Casimir inequalities for a spin-½ Heisenberg strip with two sites, one pentagon and one hexagon per cell

Each cell n ∈ ℤ has spins aₙ and bₙ of length ½ (ħ = 1), and

H = Σₙ [−2 (aₙ·bₙ + bₙ·aₙ₊₁) + aₙ·aₙ₊₂].

Bound the ground-state energy per cell, e, in exact rationals by adding angular momenta.

Bounds and percentage ranges are rounded outwards (lower ends down, upper ends up), but a fraction's decimal after ≈ is rounded to the nearest. The gap and percentages come from the printed bounds.

Averaged over n, let x = ⟨aₙ·bₙ + bₙ·aₙ₊₁⟩/2 and y = ⟨aₙ·aₙ₊₂⟩, so that e = −4x + y. A block here is two groups of spins, with one coupling inside each and one between them. The pairs in a group of total length A add up to [A(A + 1) − Σs(s + 1)]/2, and groups of lengths A ≥ B have a scalar product in [−B(A + 1), AB]. A block's lowest level, averaged over its images under the lattice's symmetries, is a linear inequality on the means, and a linear program combines these.

Single bonds give x ≤ 1/4 and y ≥ −3/4, so e ≥ −1 − 3/4 = −7/4 = −1.75.

Blocks of three spins:
- a₃·(a₁ + a₅) ≥ −½×(1 + 1), so y ≥ −1/2 (the last optimum had −3/4).
Then e = −4x + y ≥ −1 − 1/2 = −3/2 = −1.5. An optimal point is x = 1/4, y = −1/2. Such blocks of four, five or six gain nothing in x and y alone.

Bring in the uncoupled p = ⟨aₙ·aₙ₊₁⟩, which must cancel in the end:
- With a₁ + a₂ of length 0 or 1, −2 b₁·(a₁ + a₂) + a₁·a₂ is at least 0 − 3/4 = −3/4 or −1 + 1/4 = −3/4, so −4x + p ≥ −3/4.
- With a₁ + a₃ of length 0 or 1, −2 a₂·(a₁ + a₃) + a₁·a₃ is at least 0 − 3/4 = −3/4 or −1 + 1/4 = −3/4, so y − 4p ≥ −3/4.
Then e = (−4x + p) + (3/4)y + (1/4)(y − 4p) ≥ −3/4 − 3/8 − 3/16 = −21/16 = −1.3125. An optimal point is x = 13/64, y = −1/2, p = 1/16.

All two-group blocks of up to six among nine consecutive spins (ordered a₁, b₁, a₂, …), with 12 unknowns, give e ≥ −309/236 ≈ −1.3093 from 6 inequalities, a separate certificate that is not printed. The uncoupled p was picked with hindsight, by trying subsets of the means in this program's certificate.

From above, take products of blocks in which two groups at full length are coupled to their least total spin. The projection theorem gives the moments, and a bond between blocks has their product. Periods of 1, 2, 3 and 4 cells were searched.
- Single spins, repeated every cell: point a₁, b₁ up. Then x = 1/4 and y = 1/4, so e ≤ −3/4 = −0.75.
- Pairs, repeated every four cells: couple a₂ with a₄ to a singlet, so that ⟨a₂·a₄⟩ = −3/4; point a₁, b₁, b₄ up and b₂, a₃, b₃ down. Then x = (4×1/4 + 4×0)/8 = 1/8 and y = (−2×1/4 − 3/4 + 0)/4 = −5/16, so e ≤ −13/16 = −0.8125.
- Up to five spins: nothing lower was found.

Numerically, weighted clusters of 13 spins certify e ≥ −1.155 (3 s for the best cluster tried), and a matrix-product state of bond dimension 32 certifies e ≤ −1.104 (1 s). The gap between the rational bounds −309/236 (from all two-group blocks) and −13/16 is 0.497, about 45% of |e| ≈ 1.104. By the numerical bounds, the rational lower bound's own error is 31 to 42% of that gap.

The matrix-product state has x = 0.1927, y = −0.3335 and p = 0.0463 (uncertified). Its excess over −21/16 is the sum of each inequality's slack times its multiplier:

inequality | slack | multiplier | product
−4x + p ≥ −3/4 | 0.0255 | 1 | 0.0255
y ≥ −1/2 | 0.1665 | 3/4 | 0.1249
y − 4p ≥ −3/4 | 0.2313 | 1/4 | 0.0578

These products, from the rounded means, add up to 0.2082.